A ladder of bounds on the lowest ¹A′, ³A′ and ³A″ levels of BeHeH⁵⁺ (isosceles triangle with apex angle 90°, R = 0.6 bohr)

Two electrons move in the continuum around fixed nuclei: Be and H are each a distance R from He, at an angle of 90°, where R = 0.6. In atomic units Ĥ = h₁ + h₂ + 1/r₁₂, with h = −∇²/2 − 4/r_Be − 2/r_He − 1/r_H. Energies omit the nuclear repulsion, 2/0.6 + 8/0.6 + 4/0.8485 ≈ 21.381. The point group is Cs, with Be at (0.27, 0, 0), He at (−0.30, −0.19, 0) and H at (−0.49, 0.38, 0). In each of the sectors ¹A′ (totally symmetric), ³A′ and ³A″ (transforming like z), the levels are E₀ ≤ E₁ ≤ …, with each multiplet counted once. Enclose E₀.

Bounds are rounded outwards (lower ones and ρ down, upper ones up). Percentage gaps come from the printed numbers.

The simplest bound unites the centres. With the hydrogen-like g_A = −∇²/2 − 7/r_A, h = (4/7)g_Be + (2/7)g_He + (1/7)g_H, so dropping the repulsion and filling each g's shells gives at least −49 for singlets (1s²) and −30.625 for triplets (1s 2s). The states of h below −1.18 are counted by the eigenvalues above 1 of its Birman–Schwinger kernel. Expanding that in 1950 Sturmians, with a bound on the rest, shows that eigenvalue number 31 is at most 0.938, so there are only 30: 20×a′ + 10×a″. Gaussian orbitals |i⟩ approximate those, and 7×a′ + 3×a″ more allow for correlation. Bounds on their residuals prove h ≥ Σ eᵢ|i⟩⟨i| − 1.18(1 − P), where P projects on all 40. These are the main ones used below, with their radius about the centre of charge, their mean inverse distance from each kind of centre (which shows where they sit) and their e:

orbital | √⟨r²⟩ | ⟨1/r_Be⟩ | ⟨1/r_He⟩ | ⟨1/r_H⟩ | e
1a′ | 0.459 | 3.87 | 1.98 | 1.31 | −12.775
2a′ | 0.731 | 1.85 | 2.31 | 1.69 | −7.019
3a′ | 0.925 | 1.32 | 1.35 | 1.42 | −5.323
1a″ | 0.967 | 1.32 | 1.22 | 1.04 | −4.998
4a′ | 1.3 | 1.20 | 0.93 | 0.76 | −4.257
5a′ | 1.7 | 0.86 | 0.91 | 0.90 | −2.972
2a″ | 1.6 | 0.78 | 0.77 | 0.76 | −2.727
3a″ | 1.7 | 0.71 | 0.71 | 0.69 | −2.594
4a″ | 2.2 | 0.65 | 0.62 | 0.56 | −2.383

¹A′ has 27·28/2 (a′⊗a′) + 13·14/2 (a″⊗a″) = 469 configurations. ³A′ has 27·26/2 (a′⊗a′) + 13·12/2 (a″⊗a″) = 429 configurations. ³A″ has 27·13 (a′⊗a″) = 351 configurations. Without repulsion a configuration has its bare energy, the sum of its e. A state with an electron outside P is only known to lie above −12.775 − 1.18 = −13.955, a ceiling on every bound from these orbitals. Bazley's projection restores part of the repulsion: by Cauchy–Schwarz, 1/r₁₂ is at least the operator that is (Q r₁₂ Q)⁻¹ on a set Q of configurations and 0 elsewhere, so that replacement lowers every level.

Alone in Q, a configuration is lifted by 1/⟨r₁₂⟩, which is less than its true ⟨1/r₁₂⟩, while the others stay at their bare energies. The lowest few are:

sector | configuration | bare | ⟨r₁₂⟩ | bare + 1/⟨r₁₂⟩ | ⟨1/r₁₂⟩
¹A′ | (1a′)² | −12.775 − 12.775 = −25.550 | 0.5458 | −23.72 | 2.47
¹A′ | 1a′ 2a′ | −12.775 − 7.019 = −19.794 | 0.7428 | −18.45 | 1.88
¹A′ | 1a′ 3a′ | −12.775 − 5.323 = −18.098 | 0.9111 | −17.00 | 1.43
¹A′ | 1a′ 4a′ | −12.775 − 4.257 = −17.032 | 1.226 | −16.22 | 1.14
³A′ | 1a′ 2a′ | −12.775 − 7.019 = −19.794 | 0.9140 | −18.70 | 1.27
³A′ | 1a′ 3a′ | −12.775 − 5.323 = −18.098 | 1.011 | −17.11 | 1.16
³A′ | 1a′ 4a′ | −12.775 − 4.257 = −17.032 | 1.257 | −16.24 | 0.935
³A′ | 1a′ 5a′ | −12.775 − 2.972 = −15.747 | 1.668 | −15.15 | 0.740
³A″ | 1a′ 1a″ | −12.775 − 4.998 = −17.773 | 1.027 | −16.80 | 1.15
³A″ | 1a′ 2a″ | −12.775 − 2.727 = −15.502 | 1.576 | −14.87 | 0.755
³A″ | 1a′ 3a″ | −12.775 − 2.594 = −15.369 | 1.650 | −14.76 | 0.709
³A″ | 1a′ 4a″ | −12.775 − 2.383 = −15.158 | 2.085 | −14.68 | 0.602

With Q made of all configurations of the lowest orbitals (39 s in all), each sector's first two levels are bounded as follows:

orbitals | size of Q in ¹A′ | E₀ ≥ | E₁ ≥ | size of Q in ³A′ | E₀ ≥ | E₁ ≥ | size of Q in ³A″ | E₀ ≥ | E₁ ≥
1 | 1 | −23.718 | −19.794 | 0 | −19.794 | −18.098 | 0 | −17.773 | −15.502
2 | 3 | −23.663 | −18.398 | 1 | −18.700 | −18.098 | 0 | −17.773 | −15.502
3 | 6 | −23.656 | −18.396 | 3 | −18.700 | −17.108 | 0 | −17.773 | −15.502
4 | 7 | −23.650 | −18.395 | 3 | −18.700 | −17.108 | 3 | −16.799 | −15.502
6 | 16 | −23.600 | −18.348 | 10 | −18.666 | −17.095 | 5 | −16.789 | −15.502
9 | 31 | −23.596 | −18.332 | 22 | −18.658 | −17.091 | 14 | −16.782 | −15.369
13 | 55 | −23.591 | −18.331 | 42 | −18.658 | −17.064 | 36 | −16.754 | −14.861
30 | 265 | −23.570 | −18.311 | 235 | −18.645 | −17.051 | 200 | −16.742 | −14.839
35 | 354 | −23.542 | −18.227 | 319 | −18.619 | −17.044 | 276 | −16.735 | −14.817
40 | 469 | −23.383 | −18.137 | 429 | −18.575 | −16.992 | 351 | −16.684 | −14.811

For a normalized ψ of K symmetrized correlated Gaussians, λ = ⟨Ĥ⟩ is an upper bound and r = (Ĥ − λ)ψ is the residual. If λ < ρ ≤ E₁, then (Ĥ − E₀)(Ĥ − ρ) ≥ 0, which gives Temple's E₀ ≥ λ − ‖r‖²/(ρ − λ). Even with half its kinetic energy, h is certified to stay above −22. So with T the electrons' kinetic energy and any s > 0, Ĥ + c ≥ (T + s)/2 for c = 44 + s/2. Dividing the product by Ĥ + c discounts the residual's short wavelengths, and gives the weighted bound E₀ ≥ λ − μ(ρ + c)/(ρ − λ) for a certified μ ≥ 2⟨r|(T + s)⁻¹|r⟩. Both norms are rounded up far enough to cover the rounding of λ.

¹A′ has ρ = −18.137, s = 10 and c = 49:

K | λ | ‖r‖² | μ | Temple's bound | weighted bound | seconds
4 | −23.040 | 82.0 | 0.332 | −39.8 | −25.130 | 0.3
8 | −23.153 | 44.2 | 0.119 | −31.97 | −23.886 | 0.5
16 | −23.201 | 26.8 | 0.0252 | −28.50 | −23.355 | 1.1
32 | −23.2100 | 13.8 | 0.00453 | −25.94 | −23.2376 | 2.3
64 | −23.21159 | 5.71 | 0.000534 | −24.34 | −23.21484 | 6.4
128 | −23.211777 | 2.15 | 5.50×10⁻⁵ | −23.636 | −23.212112 | 18
256 | −23.2117953 | 1.06 | 7.73×10⁻⁶ | −23.421 | −23.2118424 | 59

In the last row ρ − λ = 5.0747953, so the weighted bound subtracts 7.73×10⁻⁶·30.863/5.0747953 ≤ 0.0000471.

³A′ has ρ = −16.992, s = 10 and c = 49:

K | λ | ‖r‖² | μ | Temple's bound | weighted bound | seconds
4 | −18.185 | 84.4 | 0.632 | −89.0 | −35.142 | 0.3
8 | −18.433 | 58.1 | 0.230 | −58.8 | −23.542 | 0.5
16 | −18.520 | 34.1 | 0.0587 | −40.9 | −19.750 | 1.1
32 | −18.544 | 18.5 | 0.0127 | −30.5 | −18.806 | 2.6
64 | −18.5488 | 6.34 | 0.00162 | −22.63 | −18.5822 | 6.3
128 | −18.54947 | 2.68 | 0.000201 | −20.28 | −18.55361 | 17
256 | −18.549542 | 1.22 | 2.99×10⁻⁵ | −19.333 | −18.550157 | 60

In the last row ρ − λ = 1.557542, so the weighted bound subtracts 2.99×10⁻⁵·32.008/1.557542 ≤ 0.000615.

³A″ has ρ = −14.811, s = 10 and c = 49:

K | λ | ‖r‖² | μ | Temple's bound | weighted bound | seconds
4 | −16.494 | 48.3 | 0.267 | −45.2 | −21.918 | 0.3
8 | −16.623 | 30.0 | 0.0677 | −33.2 | −17.901 | 0.7
16 | −16.654 | 16.7 | 0.0171 | −25.72 | −16.972 | 1.8
32 | −16.6611 | 9.13 | 0.00331 | −21.60 | −16.7223 | 4.0
64 | −16.6624 | 4.57 | 0.000734 | −19.14 | −16.6760 | 9.5
128 | −16.66267 | 1.61 | 0.000154 | −17.533 | −16.66552 | 27
256 | −16.662724 | 1.41 | 4.17×10⁻⁵ | −17.425 | −16.663494 | 89

In the last row ρ − λ = 1.851724, so the weighted bound subtracts 4.17×10⁻⁵·34.189/1.851724 ≤ 0.000770.

Here are the lower bounds together. In brackets is each one's gap to the best upper bound, relative to the ionization energy (the ion's ground energy, from a separate trial function, less this level's upper bound: −12.771 + 23.211 = 10.440 for ¹A′, −12.771 + 18.549 = 5.778 for ³A′, −12.771 + 16.662 = 3.891 for ³A″).

method | ¹A′ | ³A′ | ³A″
united centres | −49 (247%) | −30.625 (209%) | −30.625 (359%)
bare | −25.550 (22%) | −19.794 (22%) | −17.773 (29%)
Bazley, one configuration | −23.718 (4.8%) | −18.700 (2.6%) | −16.800 (3.5%)
Bazley, 40 orbitals | −23.383 (1.6%) | −18.575 (0.44%) | −16.684 (0.55%)
Temple | −23.421 (2.0%) | −19.333 (14%) | −17.425 (20%)
weighted | −23.2118424 (0.00045%) | −18.550157 (0.011%) | −16.663494 (0.020%)
E₀ ∈ | [−23.2118424, −23.2117953] | [−18.550157, −18.549542] | [−16.663494, −16.662724]

³A′ − ¹A′ is in [4.6616383, 4.6623004], and the first row whose bound on ³A′ proves that order is "bare". ³A″ − ¹A′ is in [6.5483013, 6.5491184], and the first row whose bound on ³A″ proves that order is "bare". Adding at least 21.380 for the centres puts ¹A′ above −1.832, at least 11.765 above separated ground-state Be²⁺ + He²⁺ + H⁺ (at most −(4 − 5/16)² ≤ −13.597, by a screened 1s² trial function). Adding at least 21.380 for the centres puts ³A′ above 2.829, at least 12.829 above separated ground-state Be³⁺ + He⁺ + H⁺ (−8 − 2 = −10). The lowest triplet is ³A′, as the same methods give ³A″ ≥ −16.663494. The last trial functions have these means, which are not bounds (Σ runs over the electrons, and equivalent centres are averaged):

state | kinetic energy | r₁₂ | 1/r₁₂ | Σ1/r_Be | Σ1/r_He | Σ1/r_H
¹A′ | 14.021 | 0.604 | 2.197 | 7.184 | 4.011 | 2.671
³A′ | 13.887 | 0.960 | 1.207 | 5.587 | 4.152 | 2.990
³A″ | 10.906 | 1.12 | 1.059 | 5.021 | 3.119 | 2.306